Quantum free energy of scalar vibrations on the stacked triangular lattice with two types of bond at T = 1/4

The infinite stacked triangular lattice has a site at each integer (r₁,r₂,r₃). Sites that differ by (1,0,0), (0,1,0) or (1,−1,0) share a bond of type 1, and those that differ by (0,0,1) share a bond of type 2. Each site has one displacement u, with mass 1. Bonds have energy ½κ(u − u′)², with κ = 2 on type 1 and 1 on type 2. With ħ and Boltzmann's constant 1, bound W, the excess of the quantum over the classical free energy per mode.

Bounds are rounded outwards (lower ones down, upper ones up), and the gaps between them come from the printed numbers.

W is the mean of g = T ln(sinh y/y), y = 2√x, over the eigenvalues x = ω² of D, the matrix of force constants. As a sum of T ln(1 + x/ν²) over Matsubara frequencies ν, g(x) has derivatives of alternating sign. The largest absolute row sum of D is 28, so x ≤ 28.

Summing the squares in a row of Dᵏ gives the diagonal of D²ᵏ.
D²: 14² + 6×2² + 2×1² = 222; D⁴: 222² + 6×48² + 2×28² + 6×8² + 18×4² + 2×1² = 65350; D⁶: 3740² + 6×972² + 2×663² + 6×288² + 12×144² + 6×120² + 2×42² + 24×24² + 12×12² + 6×8² + 12×6² + 2×1² = 21388236.

For k = 0, 1, …, the moments mₖ = ⟨xᵏ⟩ begin 1, 14, 222, 3740, 65350, 1171044, 21388236, 396649848. The means of (28 − x)xᵏ begin 14, 170, 2476, 39370, 658756, 11400996.

A Gauss, Radau or Lobatto rule replaces the spectrum by a few weighted nodes with the same moments up to order K, fixing none, one or both ends of x's range as nodes. The others are the roots of a polynomial that is orthogonal under the weight which vanishes at those ends. The rule integrates a Hermite interpolant of g, whose remainder has one sign, so rules with a node at 0 give lower bounds and the others upper bounds.
K = 1: Lobatto gives (1/2) g(0) + (1/2) g(28), so W ≥ 0.941.
   Gauss gives g(14), so W ≤ 1.195.
K = 2: Radau gives (13/111) g(0) + (98/111) g(111/7), so W ≥ 1.146.
   Radau gives (98/111) g(85/7) + (13/111) g(28) ≈ 0.9567 + 0.2205, so W ≤ 1.178.
K = 3: Lobatto gives 0.08314 g(0) + 0.8688 g(1238/85) + 0.04810 g(28) ≈ 0 + 1.0658 + 0.0906, so W ≥ 1.156.
   Gauss, from the roots of 13x² − 316x + 1538, gives 0.3298 g(6.731) + 0.67022 g(17.577) ≈ 0.2349 + 0.9325, so W ≤ 1.168.
K = 4: Radau, from the roots of 769x² − 21155x + 130025, gives 0.035170 g(0) + 0.40115 g(9.270) + 0.56368 g(18.24) ≈ 0 + 0.3600 + 0.8037, so W ≥ 1.1637.
   Radau, from the roots of 1441x² − 32565x + 140581, gives 0.266994 g(5.81132) + 0.720250 g(16.7876) + 0.0127557 g(28) ≈ 0.17055 + 0.97196 + 0.02401, so W ≤ 1.1666.
K = 5: Lobatto, from the roots of 7399x² − 190900x + 1066881, gives 0.0268894 g(0) + 0.339061 g(8.18578) + 0.628683 g(17.6150) + 0.00536698 g(28) ≈ 0 + 0.2784 + 0.8760 + 0.0101, so W ≥ 1.1645.
   Gauss, from the roots of 4573x³ − 162546x² + 1666377x − 4347086, gives 0.14611 g(3.9824) + 0.43585 g(12.565) + 0.4180 g(19.00) ≈ 0.06990 + 0.48354 + 0.61230, so W ≤ 1.1658.
K = 6: Radau, from the roots of 2173543x³ − 85625707x² + 1022221802x − 3481009351, gives 0.01429 g(0) + 0.201649 g(5.83441) + 0.45464110 g(14.120773) + 0.3294150 g(19.43935) ≈ 0 + 0.1291895 + 0.5461837 + 0.4898460, so W ≥ 1.16521.
   Radau, from the roots of 7630951x³ − 255560033x² + 2426328114x − 5724262753, gives 0.121383 g(3.53902) + 0.3827720 g(11.46798) + 0.49415 g(18.483) + 0.0016943 g(28) ≈ 0.052914 + 0.398734 + 0.710792 + 0.003190, so W ≤ 1.16563.

Gaps are relative to the last row's midpoint, W ≈ 1.17, and some odd K are skipped.
K | W ≥ | W ≤ | gap/W
6 | 1.16521 | 1.16563 | 0.036%
7 | 1.16531 | 1.16551 | 0.017%
8 | 1.165415 | 1.165490 | 0.0064%
10 | 1.165447 | 1.165463 | 0.0014%
12 | 1.1654542 | 1.1654575 | 0.00028%
14 | 1.16545555 | 1.16545628 | 6.2×10⁻⁵%
These rules and 16 exact moments took 0.08 s. The Wigner–Kirkwood series begins 7/3 − 74/15 + 11968/567 − 20912/189 ≈ −92.14, with growing terms. Over a range of T, K = 8 gives:
T | W ≥ | W ≤
1 | 0.521880 | 0.521881
1/2 | 0.847166 | 0.847169
1/4 | 1.165415 | 1.165490
1/8 | 1.40991 | 1.41036
1/16 | 1.57516 | 1.57609

The derivatives of √x and ln x alternate too, so the K = 14 rules put the zero-point energy per mode at 1.82786 ≤ ⟨ω⟩/2 ≤ 1.82817. For the classical free energy T⟨ln(ω/T)⟩ they give only the upper bound 0.6627, since the lower rule has a node at ω = 0.